Rydberg blockade on a line of 16, at detuning Δ = 4

16 atoms are numbered along a line, and atoms up to three places apart are blockaded. No such pair may be doubly excited. In units of half the Rabi frequency, H = −Σ σˣᵢ − Δk on the allowed configurations, where k counts excited atoms and Δ = 4. Bound the lowest energy E₀.

Bounds, including those on Hψ/ψ, ⟨k⟩ and the cliques' levels, are rounded outwards (lower ones down, upper ones up) unless marked ≈. Widths come from the printed bounds.

Keeping the blockade only inside the cliques {1,2,3,4}, {5,6,7,8}, {9,10,11,12}, {13,14,15,16} enlarges the space, which can only lower the energy. Each clique is then a superatom whose drive grows as √size, with lowest level −(4 + √(16 + 4×4))/2 > −4.829, so E₀ ≥ −4×4.829 = −19.316.

Off-diagonal elements are ≤ 0, so E₀ ≥ min Hψ/ψ for any ψ > 0 (Barta). The N(k) configurations with k excitations leave at most F(k) atoms free to be excited. Take ψ = 1.2ᵏ. Then Hψ/ψ (last column) is lowest for an excited set that leaves the most free:
k | N | such a set | its free atoms | F | −k/1.2 − 4k − 1.2F ≥
0 | 1 | {} | {1…16} | 16 | −19.2
1 | 16 | {1} | {5…16} | 12 | −19.24
2 | 78 | {1,5} | {9…16} | 8 | −19.27
3 | 120 | {1,5,9} | {13,14,15,16} | 4 | −19.3
4 | 35 | {1,5,9,13} | {} | 0 | −19.34
So this ψ gives E₀ ≥ −19.34. From above, ψ = 2.9ᵏ weights the rows by N×8.41ᵏ ≈ 1, 135, 5517, 71,379, 175,086. The unrounded weights give ⟨k⟩ ≥ 3.671, so E₀ ≤ −(4 + 2/2.9)⟨k⟩ ≤ −17.21.

Now let ψ be any function of k. Barta gives E₀ ≥ −19.32 if every ratio r(k) = ψ(k+1)/ψ(k) has F(k)r(k) ≤ 19.32 − 4k − k/r(k−1). Rounding each down:
  r(0) = 19.32/16 → 1.207
  r(1) = (19.32 − 4 − 1/1.207)/12 → 1.207
  r(2) = (19.32 − 8 − 2/1.207)/8 → 1.207
  r(3) = (19.32 − 12 − 3/1.207)/4 → 1.208
and finally 19.32 − 16 − 4/1.208 ≈ 0.0087 ≥ 0. This is a tridiagonal eigenproblem with squared off-diagonals (k+1)F(k) = 16, 24, 24, 16. Rayleigh's upper bound replaces F(k) by its mean (k+1)N(k+1)/N(k), giving 16, 2²×78/16 ≈ 19.5, 3²×120/78 ≈ 13.8, 4²×35/120 ≈ 4.67.

Barta's and Rayleigh's bounds, each optimized separately, with parameters counted after symmetry and widths relative to the 2.0529 that driving provably gains below −16:
  ψ(k), from the two tridiagonal eigenvalues (4 parameters): [−19.3138, −17.3206], 97.1%
  a factor per excited atom (8 parameters): [−19.3138, −17.9143], 68%
  × a function of k (11 parameters): [−19.2076, −17.9194], 63%
  × a factor per free atom (18 parameters): [−18.2726, −18.0322], 12%
  × pair factors at distance 2 in the blockade graph (28 parameters): [−18.2163, −18.0367], 8.7%
  eigenvector (all 250 configurations): [−18.0530, −18.0529]

With 28 parameters, the ψ found by minimizing ⟨H⟩ has min Hψ/ψ ≈ −20.32, while Barta's best ψ has ⟨H⟩ ≈ −17.99.

Eigenvectors also give E₀ ≥ −17.1643 at Δ = 3.75 and −18.952 at 4.25. By concavity in Δ, the ground state's ⟨k⟩ lies between 4(18.0529 − 17.1643) = 3.5544 and 4(18.952 − 18.0529) = 3.5964. So a measurement finds one of the 35 maximum independent sets with probability ≥ ⟨k⟩ − 3 ≥ 0.5544 (numerically 0.64).